A particle in a wavy disc with the harmonics 1 and 6

A hard wall follows (1.25ρ cos t, ρ sin t), with ρ = 1 + 0.3 cos t + 0.02 cos 6t. Bound the lowest eigenvalue λ of the continuum −∇² inside.

Bounds, including those on the sums u and v, are rounded outwards (lower ones down, upper ones up). Percentages come from the printed bounds.

The area is 1.3065π, so Faber–Krahn gives λ ≥ 4.426. In polar coordinates, these two sums solve −∇²ψ = k²ψ exactly, for k = 2.11 and 2.14:

u = J₀(2.11r) + 0.7 J₁(2.11r) cos θ + 0.43 J₂(2.11r) cos 2θ + 0.18 J₃(2.11r) cos 3θ − 0.27 J₄(2.11r) cos 4θ − 0.52 J₅(2.11r) cos 5θ + 10 J₆(2.11r) cos 6θ − 34 J₇(2.11r) cos 7θ + 55 J₈(2.11r) cos 8θ
v = J₀(2.14r) + 0.74 J₁(2.14r) cos θ + 0.4 J₂(2.14r) cos 2θ + 0.23 J₃(2.14r) cos 3θ − 0.34 J₄(2.14r) cos 4θ − 0.41 J₅(2.14r) cos 5θ + 9.6 J₆(2.14r) cos 6θ − 30 J₇(2.14r) cos 7θ + 47 J₈(2.14r) cos 8θ

Along the part of the wall that symmetry doesn't repeat, with each term rounded to four decimals and left out if that gives zero:

t | r, θ | u on the wall | v on the wall
0° | 1.650, 0.0° | −0.3775 + 0.1016 + 0.1982 + 0.0692 − 0.0544 − 0.0410 + 0.2475 − 0.2218 + 0.0816 = 0.0034 | −0.3842 + 0.0920 + 0.1819 + 0.0898 − 0.0711 − 0.0341 + 0.2553 − 0.2136 + 0.0773 = −0.0067
15° | 1.593, 12.1° | −0.3569 + 0.1339 + 0.1857 + 0.0534 − 0.0329 − 0.0176 + 0.0618 − 0.0165 − 0.0074 = 0.0035 | −0.3658 + 0.1272 + 0.1711 + 0.0694 − 0.0430 − 0.0146 + 0.0638 − 0.0159 − 0.0071 = −0.0149
30° | 1.478, 24.8° | −0.2978 + 0.1864 + 0.1355 + 0.0160 + 0.0064 + 0.0147 − 0.1198 + 0.1104 − 0.0345 = 0.0173 | −0.3104 + 0.1853 + 0.1257 + 0.0209 + 0.0084 + 0.0123 − 0.1239 + 0.1066 − 0.0327 = −0.0078
45° | 1.372, 38.7° | −0.2224 + 0.2062 + 0.0456 − 0.0229 + 0.0289 + 0.0187 − 0.0580 − 0.0007 + 0.0132 = 0.0086 | −0.2377 + 0.2095 + 0.0425 − 0.0300 + 0.0380 + 0.0157 − 0.0601 − 0.0007 + 0.0125 = −0.0103
60° | 1.250, 54.2° | −0.1138 + 0.1886 − 0.0627 − 0.0416 + 0.0190 − 0.0002 + 0.0465 − 0.0354 + 0.0029 = 0.0033 | −0.1309 + 0.1946 − 0.0589 − 0.0547 + 0.0251 − 0.0002 + 0.0482 − 0.0342 + 0.0028 = −0.0082
75° | 1.098, 71.5° | 0.0468 + 0.1194 − 0.1431 − 0.0271 − 0.0042 − 0.0072 + 0.0099 + 0.0123 − 0.0032 = 0.0036 | 0.0292 + 0.1247 − 0.1349 − 0.0358 − 0.0056 − 0.0060 + 0.0103 + 0.0119 − 0.0031 = −0.0093
90° | 0.980, 90.0° | 0.1850 − 0.1581 − 0.0103 − 0.0145 + 0.0016 = 0.0037 | 0.1682 − 0.1496 − 0.0137 − 0.0151 + 0.0015 = −0.0087
105° | 0.940, 108.5° | 0.2340 − 0.1285 − 0.1198 + 0.0187 − 0.0024 + 0.0035 + 0.0041 − 0.0043 − 0.0010 = 0.0043 | 0.2177 − 0.1354 − 0.1134 + 0.0248 − 0.0032 + 0.0030 + 0.0043 − 0.0042 − 0.0009 = −0.0073
120° | 0.929, 125.8° | 0.2467 − 0.2372 − 0.0466 + 0.0211 + 0.0068 + 0.0001 + 0.0088 + 0.0049 + 0.0003 = 0.0049 | 0.2306 − 0.2501 − 0.0441 + 0.0279 + 0.0091 + 0.0092 + 0.0048 + 0.0003 = −0.0123
135° | 0.892, 141.3° | 0.2925 − 0.3179 + 0.0307 + 0.0087 + 0.0067 − 0.0027 − 0.0052 + 0.0005 = 0.0133 | 0.2769 − 0.3357 + 0.0291 + 0.0116 + 0.0088 − 0.0023 − 0.0054 + 0.0005 = −0.0165
150° | 0.859, 155.2° | 0.3330 − 0.3697 + 0.0862 − 0.0049 + 0.0010 − 0.0013 − 0.0058 − 0.0030 − 0.0005 = 0.0350 | 0.3180 − 0.3909 + 0.0817 − 0.0065 + 0.0014 − 0.0011 − 0.0061 − 0.0029 − 0.0005 = −0.0069
165° | 0.877, 167.9° | 0.3106 − 0.3982 + 0.1248 − 0.0154 − 0.0046 + 0.0013 + 0.0023 + 0.0003 − 0.0001 = 0.0210 | 0.2953 − 0.4208 + 0.1184 − 0.0204 − 0.0061 + 0.0011 + 0.0024 + 0.0003 − 0.0001 = −0.0299
180° | 0.900, 180.0° | 0.2824 − 0.4068 + 0.1418 − 0.0204 − 0.0076 + 0.0029 + 0.0089 + 0.0042 + 0.0008 = 0.0062 | 0.2667 − 0.4295 + 0.1344 − 0.0270 − 0.0101 + 0.0024 + 0.0093 + 0.0041 + 0.0008 = −0.0489

A fine grid with a bound on the second derivative proves u ≥ 0.0019 and v ≤ −0.0066 on the whole wall. As v(0) = 1, a nodal domain of v lies inside, so λ ≤ 2.14² = 4.5796. If u were negative somewhere inside, that nodal domain would have the level 2.11², and so by Faber–Krahn an area of at least 1.298π. For r ≤ 0.1, |Jₘ(x)| ≤ (x/2)ᵐ/m! gives u ≥ J₀(0.211) − 0.077 > 0. The remaining area 1.2965π is too small. So u is positive, and by Barta λ ≥ 2.11² = 4.4521. Linear programs for the coefficients, which must leave a margin for the gaps in the grid, give:

highest order | lower | upper | gap/upper | time
0 | 2.12 | 7.86 | 73% | 0.3 s
1 | 3.29 | 6.03 | 45% | 0.4 s
2 | 4.23 | 4.70 | 10% | 0.5 s
4 | 4.32 | 4.68 | 7.7% | 0.6 s
7 | 4.461 | 4.549 | 1.9% | 0.8 s
11 | 4.497 | 4.519 | 0.49% | 1.0 s
17 | 4.501 | 4.514 | 0.29% | 1.7 s

The best lower bound, 4.501, beats Faber–Krahn by 1.7%.